Necessary and sufficient conditions for the finite-range well (1 − √r)/r^(3/2) to bind

In the continuum in three dimensions, H = −∇² − g v(r) (ħ = 1, mass ½), with v(r) = (1 − √r)/r^(3/2) for r < 1 and v = 0 beyond. For angular momenta ℓ = 0, 1, 2, 3, 4, 6 and 12, bound the coupling at which the first bound state appears.

Bounds and their coefficients are rounded outwards (lower bounds down, sufficient couplings up). The table of lower bounds and the errors come from the printed numbers.

With t = ln r and λ = ℓ + ½, a sector binds exactly when some w(t), which stands for √r times the radial function, has ∫(w′² + λ²w²) dt < g∫q w² dt, where q = r²v. Hölder's inequality and the sharp Sobolev inequality on the line then require g^p I(p) ≥ C(2λ)^(2p−1), with I(p) = ∫q^p dt and C = p^p Γ(p)²/((p − 1)^(p−1) Γ(2p)) (Glaser–Martin–Grosse–Thirring). p = 1 is Bargmann's condition.

I(1) = ∫₀¹ [1/√r − 1] dr = 2 − 1 = 1, so g ≥ 2λ
I(5/4) ≈ 0.618025, so g ≥ 3.7892λ^(6/5)
I(3/2) ≈ 0.392699, so g ≥ 4.7622λ^(4/3)
I(2) = ∫₀¹ [1 − 2√r + r] dr = 1 − 4/3 + 1/2 = 1/6 ≈ 0.166667, so g ≥ 5.6568λ^(3/2)
I(3) = ∫₀¹ [√r − 3r + 3r^(3/2) − r²] dr = 2/3 − 3/2 + 6/5 − 1/3 = 1/30 ≈ 0.0333333, so g ≥ 6λ^(5/3)
I(4) = ∫₀¹ [r − 4r^(3/2) + 6r² − 4r^(5/2) + r³] dr = 1/2 − 8/5 + 2 − 8/7 + 1/4 = 1/140 ≈ 0.00714286, so g ≥ 5.9023λ^(7/4)
I(6) = ∫₀¹ [r² − 6r^(5/2) + 15r³ − 20r^(7/2) + 15r⁴ − 6r^(9/2) + r⁵] dr = 1/3 − 12/7 + 15/4 − 40/9 + 3 − 12/11 + 1/6 = 1/2772 ≈ 0.000360750, so g ≥ 5.5919λ^(11/6)
p → ∞ is Hardy's bound. q peaks at r ≈ 0.250, where dq/dr = 1/(2√r) − 1 vanishes, and q ≤ 0.25 gives g ≥ 4λ².

The resulting lower bounds on g are:
ℓ | p = 1 | 5/4 | 3/2 | 2 | 3 | 4 | 6 | ∞
0 | 1.00 | 1.64 | 1.88 | 1.999 | 1.88 | 1.75 | 1.56 | 1.00
1 | 3.00 | 6.16 | 8.17 | 10.3 | 11.79 | 11.99 | 11.75 | 9.00
2 | 5.00 | 11.3 | 16.1 | 22.3 | 27.6 | 29.33 | 29.99 | 25.0
3 | 7.00 | 17.0 | 25.3 | 37.0 | 48.4 | 52.8 | 55.59 | 49.0
4 | 9.00 | 23.0 | 35.3 | 53.9 | 73.5 | 82.0 | 88.1 | 81.0
6 | 13.0 | 35.8 | 57.7 | 93.7 | 135 | 156 | 172.9 | 169
12 | 25.0 | 78.4 | 138 | 249 | 403 | 490 | 573 | 625

As v never rises, the s wave also needs √g ∫√v dr ≥ π/2 (Calogero–Cohn), and ∫√v dr ≈ 3.141593 gives g ≥ 0.24.

Any trial w gives a sufficient coupling, the left side's integral over the right's. Calogero's has a kink at r = R, and the Sobolev optimizers are smooth.
ℓ = 0: √min(r/R, R/r) with R = 0.16 gives 1/0.37345, or 2.68. sech(ln(r/0.12)/2) gives (4/3)/0.642361, or 2.076.
ℓ = 1: min(r/R, R/r)^(3/2) with R = 0.22 gives 3/0.15769, or 19.1. sech³(ln(r/0.16)/2) gives (192/35)/0.447754, or 12.252.
ℓ = 2: min(r/R, R/r)^(5/2) with R = 0.24 gives 5/0.097961, or 51.1. sech⁵(ln(r/0.19)/2) gives (2560/231)/0.365157, or 30.35.
ℓ = 3: min(r/R, R/r)^(7/2) with R = 0.24 gives 7/0.070689, or 99.1. sech⁸(7 ln(r/0.2)/16) gives (229376/12155)/0.333880, or 56.53.
ℓ = 4: min(r/R, R/r)^(9/2) with R = 0.24 gives 9/0.055203, or 163.1. sech⁸(9 ln(r/0.21)/16) gives (294912/12155)/0.268382, or 90.41.
ℓ = 6: min(r/R, R/r)^(13/2) with R = 0.24 gives 13/0.038338, or 340. sech⁸(13 ln(r/0.23)/16) gives (32768/935)/0.190965, or 183.6.
ℓ = 12: min(r/R, R/r)^(25/2) with R = 0.24 gives 25/0.019977, or 1252. sech⁸(25 ln(r/0.24)/16) gives (163840/2431)/0.101140, or 667.

A validated node count gives the true thresholds, and relative errors are measured from the middle of its interval. The table has them for the better upper bound and for the best finite p above. Its last columns share out the latter's loss, unless that is negligible, between the two inequalities, in the true state (uncertified).
ℓ | between | upper bound's error | p | its error | Hölder's share | Sobolev's
0 | 2.0620 and 2.0621 | 0.68% | 2 | 3.1% | 83% | 17%
1 | 12.1778 and 12.1779 | 0.61% | 4 | 1.5% | 74% | 26%
2 | 30.225 and 30.226 | 0.41% | 6 | 0.78% | 68% | 32%
3 | 56.241 and 56.242 | 0.51% | 6 | 1.2% | 65% | 35%
4 | 90.247 and 90.248 | 0.18% | 6 | 2.4% | 59% | 41%
6 | 182.24 and 182.25 | 0.74% | 6 | 5.1% | 55% | 45%
12 | 650.2 and 650.3 | 2.6% | 6 | 12% | 54% | 46%